Pair binding on a seven-site cluster with 10 bonds in the repulsive Hubbard model, over a range of U

The seven sites have one orbital each, and the 10 bonds are 1–2–3–4–5, 6–7, 1–4, 1–5, 1–6, 1–7 and 2–5. The Hamiltonian is H = −t Σ hᵢⱼ + U Σ nᵢ↑nᵢ↓, where hᵢⱼ = Σσ (c†ᵢσ cⱼσ + h.c.) hops along a bond. Here t = 1, so energies are in units of t.

E(N) is the lowest energy of this finite model with N electrons, and Δ = E(12) + E(10) − 2E(11) is negative when a pair binds. What is its sign throughout 6 ≤ U ≤ 12?

Lower bounds are rounded down, intervals where Δ's sign is proved are rounded inwards, and those that contain a change of sign outwards. Percentages come from the printed intervals.

The one-electron levels are −3.133, −1.414, −0.140, 0, 1, 1.414 and 2.273, so 11 free electrons leave an open shell, with one in the orbital at 1.414. Values on a grid prove nothing in between, but each E is a minimum of functions linear in U, and so is concave. It therefore lies above the chord through any two lower bounds, between their points, and below the straight line ⟨H(U)⟩ of any one trial state, whose slope is that state's number of doubly occupied sites. The lower bounds below come from verified Cholesky factorizations (the numbers of multiplets are 441 for N = 10, 147 for N = 11 and 49 for N = 12; 0.2 s in all), and the lines from the lowest state at each point, rounded upwards.

U | E(10) ≥ | line above E(10) | E(11) ≥ | line above E(11) | E(12) ≥ | line above E(12)
6 | 12.0266 | −6.3809 + 3.068U | 19.0057 | −5.4046 + 4.0684U | 26.0222 | −4.2112 + 5.039U
7.5 | 16.6143 | −6.2622 + 3.0503U | 25.0940 | −5.2861 + 4.0507U | 33.5726 | −4.1444 + 5.029U
8 | 18.1383 | −6.2278 + 3.0458U | 27.1162 | −5.0859 + 4.0253U | 36.0864 | −4.125 + 5.0265U
9 | 21.1802 | −6.1656 + 3.0385U | 31.1392 | −5.0497 + 4.021U | 41.1107 | −4.0898 + 5.0223U
12 | 30.2722 | −6.0207 + 3.0245U | 43.1888 | −4.9667 + 4.013U | 56.1643 | −4.0072 + 5.0144U

The lines above E(11) from U = 9 and 12 meet at U ≈ 10.375, at a height of 36.6682. The rival chord, under the mean of E(10) and E(12), is at 36.6788 there and clears both ends too, so Δ > 0 on that whole interval. Between U = 9 and 8, the chord under the mean of E(10) and E(12) minus the line −5.0497 + 4.021U above E(11) goes from 0.00615 to −0.00595, which gives Δ > 0 from 9 down to 8.50. Between U = 8 and 9, the chord under E(11) minus the line −5.1764 + 4.03615U above the mean of E(10) and E(12) goes from 0.0034 to −0.00975, which gives Δ < 0 from 8 up to 8.25. The points were chosen one at a time, each near the middle of a long stretch that was still open. Using every interval's chords and the lines from its two ends, they decide this much:

point added | proved | share of the range left open
6 and 12 | Δ > 0 on (6, 6.51) and (10.51, 12) | 67%
8 | Δ > 0 on (6, 6.76) and (9.86, 12); Δ < 0 on (7.83, 8.18) | 46%
9 | Δ > 0 on (6, 6.76) and (8.5, 12); Δ < 0 on (7.83, 8.25) | 22%
7.5 | Δ > 0 on (6, 7.35) and (8.5, 12); Δ < 0 on (7.52, 8.25) | 7.0%

Δ changes sign somewhere in 7.35 ≤ U ≤ 7.52. Δ changes sign somewhere in 8.25 ≤ U ≤ 8.50. Repulsion alone thus binds a pair here: at U = 8, two copies of the cluster gain at least 0.0068 (in units of t) by holding 10 and 12 electrons instead of 11 each.